A ground-state mean from energy bounds: a multi-spin Ising model in a transverse field on an infinite chain with third-neighbour bonds

Each site has a spin ½ with Pauli matrices X, Y, Z, and a string is a product of these. H is the sum of h over all shifts of the site numbers. Its ground-state energy is e₀ for each copy of h. Enclose ⟨O⟩ in any ground state that those shifts leave unchanged, for
  (a) h = −2Z₁Z₂Z₃Z₄ − Z₁Z₂Z₄Z₅ − X₁
    O = X₁
  (b) h = −3Z₁Z₂Z₃Z₄ − 3Z₁Z₂Z₄Z₅ − X₁
    O = X₁
  (c) h = −2Z₁Z₂Z₃Z₄ − 4Z₁Z₂Z₄Z₅ − X₁
    O = Z₁Z₂Z₃Z₄ + Z₁Z₂Z₄Z₅

Bounds are rounded outwards (lower ones down, upper ones up). Percentages come from the rounded numbers as printed.

(a) For an upper bound, take the state (unnormalized, with Z = 1 on ↑), repeated every two sites:
  |↓↓⟩ on sites 1 and 2, with ⟨X₁⟩ = ⟨X₂⟩ = 0, ⟨Z₁⟩ = ⟨Z₂⟩ = −1, ⟨Z₁Z₂⟩ = 1
A term's mean is the product of its parts' means in the blocks. The terms of h and of its shift by 1 give e₀ ≤ [−2 − (−1)·(−1) − 2·(−1)·(−1) − (−1)·(−1)]/2 = −3.

From here on, consider only states that H's shifts leave unchanged, so that a string and its shifts have the same mean. If K = h + λO has ⟨K⟩ ≥ L in every such state, then in a ground state λ⟨O⟩ is at least L minus the trial energy.

For λ = 1, K = −2Z₁Z₂Z₃Z₄ − Z₁Z₂Z₄Z₅. On any set of mutually anticommuting strings P, Σ⟨P⟩² ≤ 1, because the operator Σ⟨P⟩P has the mean Σ⟨P⟩² and squares to that same number. These inequalities can be added with weights. The weighted sets
  2 × {Z₁Z₂Z₃Z₄}
  1 × {Z₁Z₂Z₄Z₅}
add up to 2⟨Z₁Z₂Z₃Z₄⟩² + ⟨Z₁Z₂Z₄Z₅⟩² ≤ 3. By Cauchy–Schwarz, with each squared coupling divided by its coefficient in that sum,
  ⟨K⟩² ≤ 3·(4/2 + 1) = 9,
so ⟨O⟩ ≥ (−√9 + 3) ≥ 0.000.

For λ = −3/2, K = −2Z₁Z₂Z₃Z₄ − Z₁Z₂Z₄Z₅ − (5/2)X₁. The weighted sets
  2 × {Z₁Z₂Z₃Z₄, X₁}
  1 × {Z₁Z₂Z₄Z₅, X₁}
add up to 2⟨Z₁Z₂Z₃Z₄⟩² + ⟨Z₁Z₂Z₄Z₅⟩² + 3⟨X₁⟩² ≤ 3. By Cauchy–Schwarz,
  ⟨K⟩² ≤ 3·(4/2 + 1 + (25/4)/3) = 61/4,
so ⟨O⟩ ≤ (√(61/4) − 3)/(3/2) ≤ 0.604.

Hence 0.000 ≤ ⟨O⟩ ≤ 0.604, which is 30% of [−1, 1]. Numerically (uncertified, on a ring of 12 sites) ⟨O⟩ ≈ 0.085.

(b) For an upper bound, take the uniform mixture with Z₁Z₂Z₃Z₄ = Z₁Z₂Z₄Z₅ = 1, repeated every two sites. Only products of the fixed strings have nonzero means, so ⟨X₁⟩ = ⟨X₂⟩ = 0, ⟨Z₂Z₃Z₄Z₅⟩ = ⟨Z₂Z₃Z₅Z₆⟩ = 1. The terms of h and of its shift by 1 give e₀ ≤ [−3 − 3 − 3 − 3]/2 = −6.

For λ = 1, K = −3Z₁Z₂Z₃Z₄ − 3Z₁Z₂Z₄Z₅. The weighted sets
  1 × {Z₁Z₂Z₃Z₄}
  1 × {Z₁Z₂Z₄Z₅}
add up to ⟨Z₁Z₂Z₃Z₄⟩² + ⟨Z₁Z₂Z₄Z₅⟩² ≤ 2. By Cauchy–Schwarz,
  ⟨K⟩² ≤ 2·(9 + 9) = 36,
so ⟨O⟩ ≥ (−√36 + 6) ≥ 0.000.

For λ = −1, K = −3Z₁Z₂Z₃Z₄ − 3Z₁Z₂Z₄Z₅ − 2X₁. The weighted sets
  1 × {Z₁Z₂Z₃Z₄, X₁}
  1 × {Z₁Z₂Z₄Z₅, X₁}
add up to ⟨Z₁Z₂Z₃Z₄⟩² + ⟨Z₁Z₂Z₄Z₅⟩² + 2⟨X₁⟩² ≤ 2. By Cauchy–Schwarz,
  ⟨K⟩² ≤ 2·(9 + 9 + 4/2) = 40,
so ⟨O⟩ ≤ (√40 − 6) ≤ 0.325.

Hence 0.000 ≤ ⟨O⟩ ≤ 0.325, which is 16% of [−1, 1]. Numerically ⟨O⟩ ≈ 0.042.

(c) For an upper bound, take the state, repeated every two sites:
  |↓↓⟩ on sites 1 and 4, with ⟨X₁⟩ = ⟨X₄⟩ = 0, ⟨Z₁⟩ = ⟨Z₄⟩ = −1, ⟨Z₁Z₄⟩ = 1
The terms of h and of its shift by 1 give e₀ ≤ [−2·(−1)·(−1) − 4·(−1)·(−1) − 2·(−1)·(−1)·(−1)·(−1) − 4·(−1)·(−1)]/2 = −6.

For λ = 3/2, K = −(1/2)Z₁Z₂Z₃Z₄ − (5/2)Z₁Z₂Z₄Z₅ − X₁. The weighted sets
  1 × {Z₁Z₂Z₃Z₄, X₁}
  5 × {Z₁Z₂Z₄Z₅, X₁}
add up to ⟨Z₁Z₂Z₃Z₄⟩² + 5⟨Z₁Z₂Z₄Z₅⟩² + 6⟨X₁⟩² ≤ 6. By Cauchy–Schwarz,
  ⟨K⟩² ≤ 6·((1/4)/1 + (25/4)/5 + 1/6) = 10,
so ⟨O⟩ ≥ (−√10 + 6)/(3/2) ≥ 1.891.

From above we keep the trivial ⟨O⟩ ≤ 2.

Hence 1.891 ≤ ⟨O⟩ ≤ 2.000, which is 2.7% of [−2, 2]. Numerically ⟨O⟩ ≈ 1.993.